Three-index conditions on a few orbitals: HSiSi⁻ with Si1–Si2 at 2.5 Å, (8e, 8o)

The model geometry is linear, with these bond lengths in Å: Si1–Si2 2.08; Si2–H 1.52. From there Si1–Si2 is set to 2.5 Å, the pieces moving rigidly. H is the Coulomb Hamiltonian of 8 electrons in the 8 natural orbitals of a ¹A₁ CASSCF/def2-SVP solution, with 11 inner orbitals (7 a₁, 2 b₁, 2 b₂) kept full. This finite model is defined by its integrals in double precision, and its lower bounds say nothing about the continuum.

Orbitals (C2v labels; main atomic weights):
1 (a₁): σ(Si2–H); H 1s 48%, Si2 3s 30%
2 (a₁): σ(Si1–Si2); Si1 3p 35%, Si2 3s 33%, Si2 3p 21%
3 (b₁), 4 (b₂): π(Si1–Si2); Si2 3p 52%, Si1 3p 47%
5 (b₁), 6 (b₂): π*(Si1–Si2); Si1 3p 52%, Si2 3p 48%
7 (a₁): σ*(Si1–Si2, Si2–H); Si1 3p 46%, Si2 3s 30%
8 (a₁): σ*(Si1–Si2, Si2–H); Si2 3p 46%, H 1s 26%, non-valence 11%

The determinant Φ with occupations |22220000⟩ lies at −578.1006 hartree. E is H's lowest singlet eigenvalue, in millihartree (mEh) from there, and −E will be called the correlation energy. On which orbitals must T1 and T2′ be imposed to mend the DQG lower bound?

Energy bounds are rounded outwards (lower ones down, upper ones up). The gaps and percentages that follow come from the printed numbers.

⟨H⟩ is linear in the one- and two-electron density matrices (the moments), so its minimum under conditions that every state obeys is a lower bound, here certified in interval arithmetic. The minimizing moments are called the optimum. With annihilators a, occupations n = a†a and their total N, ⟨B†B⟩ ≥ 0 for any linear combination B of monomials aa (D), a†a† (Q) or a†a (G). For aaa (T1) or a†aa (T2), the three-electron terms cancel in ⟨B†B + BB†⟩ ≥ 0. T2′ is ⟨B†B + CC†⟩ ≥ 0, where C is of type a†aa and B adds single annihilators to it. The moments are spin-invariant, and obey the sum rules ⟨X(N − 8)⟩ = ⟨XS_z⟩ = 0 for X = 1 or a†a.

Full CI (492 ¹A₁ functions) gives a state Ψ with the leading weights |22220000⟩ 0.749, |22022000⟩ 0.057, |22200200⟩ 0.057, |22111100⟩ 0.048, |21121010⟩ 0.017, |21210110⟩ 0.017 and occupations 1.974, 1.923, 1.772, 1.772, 0.227, 0.227, 0.088, 0.016. Ψ proves E ≤ −126.53 and is numerically exact, so a lower bound's gap to that is its own slack. DQG gives E ≥ −141.14 in 0.09 s, a gap of 14.61 mEh, or 12% of the correlation energy.

Restricted to k orbitals, T1 and T2′ are matrices with one row for each operator, or k(2k² − k + 1) spin-adapted rows. The DQG optimum, with (uncertified) occupations 1.965, 1.909, 1.770, 1.770, 0.229, 0.229, 0.106, 0.022, violates them by over 10⁻⁵ on 2 of the 28 pairs, 22 of the 56 triples and 60 of the 70 quadruples of orbitals. An eigenvalue is the least value of a condition's mean square over B with coefficients of norm 1. Each line below adds the conditions on one of the most violated sets to DQG, or on all sets of a size at once, as separate matrices.
orbitals | rows | lowest eigenvalue | E ≥ | DQG gap closed
{3,5} | 14 | −0.00029 | −141.14 | 0%
{4,6} | 14 | −0.00029 | −141.14 | 0%
{2,5,6} | 48 | −0.0073 | −141.03 | 0.8%
{1,2,7} | 48 | −0.0066 | −140.94 | 1.4%
{3,5,7} | 48 | −0.0059 | −141.07 | 0.5%
{3,4,5,6} | 116 | −0.018 | −140.90 | 1.6%
{1,2,7,8} | 116 | −0.012 | −138.05 | 21%
{2,5,6,7} | 116 | −0.0083 | −140.88 | 1.8%
{1,2,5,6} | 116 | −0.0079 | −140.96 | 1.2%
all pairs | 392 | – | −141.14 | 0%
all triples | 2688 | – | −140.58 | 3.8%
all quadruples | 8120 | – | −136.80 | 30%

Now grow the best of those quadruples, 1 [σ(Si2–H)], 2 [σ(Si1–Si2)] and 7, 8 [σ*(Si1–Si2, Si2–H)], by adding each time the orbital that exposes the lowest eigenvalue. The DQG optimum violates T1 on the set. Take B₁ = a₈↑a₇↑a₂↑ and B₂ = a₈↑a₇↑a₁↑ (braces are anticommutators).
rounded mean of | Ψ | DQG
{B₁†, B₁} = n₂↑n₇↑n₈↑ + (1−n₂↑)(1−n₇↑)(1−n₈↑) = 1 − n₂↑ − n₇↑ − n₈↑ + n₂↑n₇↑ + n₂↑n₈↑ + n₇↑n₈↑ | 0.009 | 0.001
{B₂†, B₂} = n₁↑n₇↑n₈↑ + (1−n₁↑)(1−n₇↑)(1−n₈↑) | 0.002 | 0.000
{B₁†, B₂} = [n₇↑n₈↑ − (1−n₇↑)(1−n₈↑)]a†₂↑a₁↑ = −(1 − n₇↑ − n₈↑)a†₂↑a₁↑ | 0.004 | 0.005
In the last column B₂ has a mean square of about zero, which by Cauchy–Schwarz leaves no room for such a cross term. For B = B₁ − B₂, ⟨B†B + BB†⟩ = 0.001 + 0.000 − 2×0.005 = −0.009, against 0.003 in Ψ.
The DQG optimum violates T2′ on the set. Take B₁ = a†₁↓a₈↑a₂↑, B₂ = a†₁↓a₇↑a₂↑ and B₃ = a†₁↓a₇↑a₁↑.
rounded mean of | Ψ | DQG
{B₁†, B₁} = (1−n₁↓)n₂↑n₈↑ + n₁↓(1−n₂↑)(1−n₈↑) = n₁↓ − n₁↓n₂↑ − n₁↓n₈↑ + n₂↑n₈↑ | 0.0386 | 0.0369
{B₂†, B₂} = (1−n₁↓)n₂↑n₇↑ + n₁↓(1−n₂↑)(1−n₇↑) | 0.0147 | 0.0075
{B₃†, B₃} = n₁↑(1−n₁↓)n₇↑ + (1−n₁↑)n₁↓(1−n₇↑) | 0.0040 | 0.0015
{B₁†, B₂} = [(1−n₁↓)n₂↑ − n₁↓(1−n₂↑)]a†₈↑a₇↑ = −(n₁↓ − n₂↑)a†₈↑a₇↑ | −0.0081 | −0.0113
{B₁†, B₃} = [(1−n₁↓) + n₁↓]a†₂↑a†₈↑a₇↑a₁↑ = a†₂↑a†₈↑a₇↑a₁↑ | −0.0010 | 0.0006
{B₂†, B₃} = [(1−n₁↓)n₇↑ − n₁↓(1−n₇↑)]a†₂↑a₁↑ = −(n₁↓ − n₇↑)a†₂↑a₁↑ | 0.0042 | 0.0038
For B = B₁ + 2B₂ − 3B₃, the last column gives ⟨B†B + BB†⟩ = 0.0369 + 4×0.0075 + 9×0.0015 − 4×0.0113 − 6×0.0006 − 12×0.0038 = −0.0140, against 0.0566 in Ψ. With 116 rows on {1,2,7,8} (0.1 s), E ≥ −138.05: 21% of the DQG gap is closed.

Adding orbital 3, 4, 5 or 6 would expose an eigenvalue of −0.0033, −0.0033, −0.0029 or −0.0029, so 3 [π(Si1–Si2)] is next. The previous optimum violates T1 on the enlarged set. Take B₁ = a₈↑a₇↓a₇↑, B₂ = a₇↑a₃↓a₃↑, B₃ = a₈↑a₂↓a₂↑ and B₄ = a₇↑a₂↓a₂↑, with {B₂†, B₃} = 0.
rounded mean of | Ψ | optimum
{B₁†, B₁} = n₇↑n₇↓n₈↑ + (1−n₇↑)(1−n₇↓)(1−n₈↑) = 1 − n₇↑ − n₇↓ − n₈↑ + n₇↑n₇↓ + n₇↑n₈↑ + n₇↓n₈↑ | 0.925879 | 0.919785
{B₂†, B₂} = n₃↑n₃↓n₇↑ + (1−n₃↑)(1−n₃↓)(1−n₇↑) | 0.094938 | 0.088075
{B₃†, B₃} = n₂↑n₂↓n₈↑ + (1−n₂↑)(1−n₂↓)(1−n₈↑) | 0.017492 | 0.018267
{B₄†, B₄} = n₂↑n₂↓n₇↑ + (1−n₂↑)(1−n₂↓)(1−n₇↑) | 0.010473 | 0.007375
{B₁†, B₂} = [n₇↑ + (1−n₇↑)]a†₇↓a†₈↑a₃↓a₃↑ = a†₇↓a†₈↑a₃↓a₃↑ | 0.005449 | 0.010273
{B₁†, B₃} = [n₈↑ + (1−n₈↑)]a†₇↑a†₇↓a₂↓a₂↑ = a†₇↑a†₇↓a₂↓a₂↑ | −0.101308 | −0.096653
{B₁†, B₄} = [n₇↑ + (1−n₇↑)]a†₇↓a†₈↑a₂↓a₂↑ = a†₇↓a†₈↑a₂↓a₂↑ | 0.008009 | 0.012194
{B₂†, B₄} = [n₇↑ + (1−n₇↑)]a†₃↑a†₃↓a₂↓a₂↑ = a†₃↑a†₃↓a₂↓a₂↑ | 0.011026 | 0.018641
{B₃†, B₄} = [n₂↑n₂↓ − (1−n₂↑)(1−n₂↓)]a†₈↑a₇↑ = −(1 − n₂↑ − n₂↓)a†₈↑a₇↑ | −0.004970 | −0.006276
For B = B₁ − 4B₂ + 12B₃ + 18B₄, the last column gives ⟨B†B + BB†⟩ = 0.919785 + 16×0.088075 + 144×0.018267 + 324×0.007375 − 8×0.010273 − 24×0.096653 + 36×0.012194 − 144×0.018641 − 432×0.006276 = −0.009475, against 2.435543 in Ψ.
The previous optimum violates T2′ on the enlarged set. Take B₁ = a†₁↓a₈↓a₃↑, B₂ = a†₃↓a₇↓a₁↑ and B₃ = a†₃↓a₈↓a₁↑, with {B₁†, B₂} = 0.
rounded mean of | Ψ | optimum
{B₁†, B₁} = (1−n₁↓)n₃↑n₈↓ + n₁↓(1−n₃↑)(1−n₈↓) = n₁↓ − n₁↓n₃↑ − n₁↓n₈↓ + n₃↑n₈↓ | 0.11527 | 0.10963
{B₂†, B₂} = n₁↑(1−n₃↓)n₇↓ + (1−n₁↑)n₃↓(1−n₇↓) | 0.01648 | 0.01554
{B₃†, B₃} = n₁↑(1−n₃↓)n₈↓ + (1−n₁↑)n₃↓(1−n₈↓) | 0.00633 | 0.00344
{B₁†, B₃} = −[n₈↓ + (1−n₈↓)]a†₃↑a†₃↓a₁↓a₁↑ = −a†₃↑a†₃↓a₁↓a₁↑ | −0.00496 | −0.01031
{B₂†, B₃} = [n₁↑(1−n₃↓) − (1−n₁↑)n₃↓]a†₇↓a₈↓ = (n₁↑ − n₃↓)a†₇↓a₈↓ | 0.00594 | 0.00673
For B = B₁ − 3B₂ + 8B₃, the last column gives ⟨B†B + BB†⟩ = 0.10963 + 9×0.01554 + 64×0.00344 − 16×0.01031 − 48×0.00673 = −0.01835, against 0.30423 in Ψ. With 230 rows on {1,2,3,7,8} (0.2 s), E ≥ −137.83: 23% of the DQG gap is closed.

Adding orbital 4, 5 or 6 would expose an eigenvalue of −0.0064, −0.012 or −0.0060, so 5 [π*(Si1–Si2)] is next. The previous optimum violates T1 on the enlarged set. Take B₁ = a₇↓a₇↑a₅↑ and B₂ = a₅↑a₃↓a₃↑.
rounded mean of | Ψ | optimum
{B₁†, B₁} = n₅↑n₇↑n₇↓ + (1−n₅↑)(1−n₇↑)(1−n₇↓) = 1 − n₅↑ − n₇↑ − n₇↓ + n₅↑n₇↑ + n₅↑n₇↓ + n₇↑n₇↓ | 0.839 | 0.844
{B₂†, B₂} = n₃↑n₃↓n₅↑ + (1−n₃↑)(1−n₃↓)(1−n₅↑) | 0.004 | 0.001
{B₁†, B₂} = [n₅↑ + (1−n₅↑)]a†₇↑a†₇↓a₃↓a₃↑ = a†₇↑a†₇↓a₃↓a₃↑ | −0.036 | −0.062
In the last column the cross term's size exceeds the Cauchy–Schwarz limit √(0.844×0.001) = 0.029. For B = B₁ + 9B₂, ⟨B†B + BB†⟩ = 0.844 + 81×0.001 − 18×0.062 = −0.191, against 0.515 in Ψ. With 402 rows on {1,2,3,5,7,8} (0.4 s), E ≥ −136.00: 35% of the DQG gap is closed.

Adding orbital 4 or 6 would expose an eigenvalue of −0.0093 or −0.0080, so 4 [π(Si1–Si2)] is next. The previous optimum violates T1 on the enlarged set. Take B₁ = a₂↑a₁↓a₁↑, B₂ = a₄↓a₄↑a₂↑, B₃ = a₇↑a₅↓a₃↑ and B₄ = a₇↓a₇↑a₂↑, with {B₁†, B₃} = {B₂†, B₃} = 0.
rounded mean of | Ψ | optimum
{B₁†, B₁} = n₁↑n₁↓n₂↑ + (1−n₁↑)(1−n₁↓)(1−n₂↑) = 1 − n₁↑ − n₁↓ − n₂↑ + n₁↑n₁↓ + n₁↑n₂↑ + n₁↓n₂↑ | 0.9473 | 0.9423
{B₂†, B₂} = n₂↑n₄↑n₄↓ + (1−n₂↑)(1−n₄↑)(1−n₄↓) | 0.8316 | 0.8315
{B₃†, B₃} = n₃↑n₅↓n₇↑ + (1−n₃↑)(1−n₅↓)(1−n₇↑) | 0.0277 | 0.0352
{B₄†, B₄} = n₂↑n₇↑n₇↓ + (1−n₂↑)(1−n₇↑)(1−n₇↓) | 0.0089 | 0.0103
{B₁†, B₂} = [n₂↑ + (1−n₂↑)]a†₁↑a†₁↓a₄↓a₄↑ = a†₁↑a†₁↓a₄↓a₄↑ | 0.0050 | 0.0093
{B₁†, B₄} = [n₂↑ + (1−n₂↑)]a†₁↑a†₁↓a₇↓a₇↑ = a†₁↑a†₁↓a₇↓a₇↑ | −0.0445 | −0.0455
{B₂†, B₄} = [n₂↑ + (1−n₂↑)]a†₄↑a†₄↓a₇↓a₇↑ = a†₄↑a†₄↓a₇↓a₇↑ | −0.0362 | −0.0718
{B₃†, B₄} = −[n₇↑ + (1−n₇↑)]a†₃↑a†₅↓a₇↓a₂↑ = −a†₃↑a†₅↓a₇↓a₂↑ | 0.0055 | 0.0098
For B = B₁ + 2B₂ − 5B₃ + 20B₄, the last column gives ⟨B†B + BB†⟩ = 0.9423 + 4×0.8315 + 25×0.0352 + 400×0.0103 + 4×0.0093 − 40×0.0455 − 80×0.0718 − 200×0.0098 = −0.2185, against 2.7702 in Ψ.
The previous optimum violates T2′ on the enlarged set. Take B₁ = a†₄↓a₇↓a₁↑ and B₂ = a†₄↓a₈↓a₁↑.
rounded mean of | Ψ | optimum
{B₁†, B₁} = n₁↑(1−n₄↓)n₇↓ + (1−n₁↑)n₄↓(1−n₇↓) = n₄↓ − n₁↑n₄↓ + n₁↑n₇↓ − n₄↓n₇↓ | 0.0165 | 0.0142
{B₂†, B₂} = n₁↑(1−n₄↓)n₈↓ + (1−n₁↑)n₄↓(1−n₈↓) | 0.0063 | 0.0017
{B₁†, B₂} = [n₁↑(1−n₄↓) − (1−n₁↑)n₄↓]a†₇↓a₈↓ = (n₁↑ − n₄↓)a†₇↓a₈↓ | 0.0059 | 0.0062
In the last column the cross term's size exceeds the Cauchy–Schwarz limit √(0.0142×0.0017) = 0.0049. For B = B₁ − 2B₂, ⟨B†B + BB†⟩ = 0.0142 + 4×0.0017 − 4×0.0062 = −0.0038, against 0.0181 in Ψ. With 644 rows on {1,2,3,4,5,7,8} (0.6 s), E ≥ −133.93: 49% of the DQG gap is closed.

Orbital 6 [π*(Si1–Si2)] comes last. With 968 rows on {1,2,3,4,5,6,7,8} (1.2 s), E ≥ −128.59: 86% of the DQG gap is closed, and 2.06 mEh (1.6% of the correlation energy) is left.

Leaving one orbital out loses part of the full gain, from DQG to T1 and T2′ on all orbitals:
orbital | occupation in Ψ | E ≥ | share of the full gain lost
1 [σ(Si2–H)] | 1.974 | −137.02 | 67%
2 [σ(Si1–Si2)] | 1.923 | −138.16 | 76%
3 [π(Si1–Si2)] | 1.772 | −134.02 | 43%
4 [π(Si1–Si2)] | 1.772 | −134.02 | 43%
5 [π*(Si1–Si2)] | 0.227 | −133.93 | 43%
6 [π*(Si1–Si2)] | 0.227 | −133.93 | 43%
7 [σ*(Si1–Si2, Si2–H)] | 0.088 | −137.52 | 71%
8 [σ*(Si1–Si2, Si2–H)] | 0.016 | −133.48 | 39%

So 7 of the 8 orbitals, with 67% of the rows, bring 57% of what all 8 gain.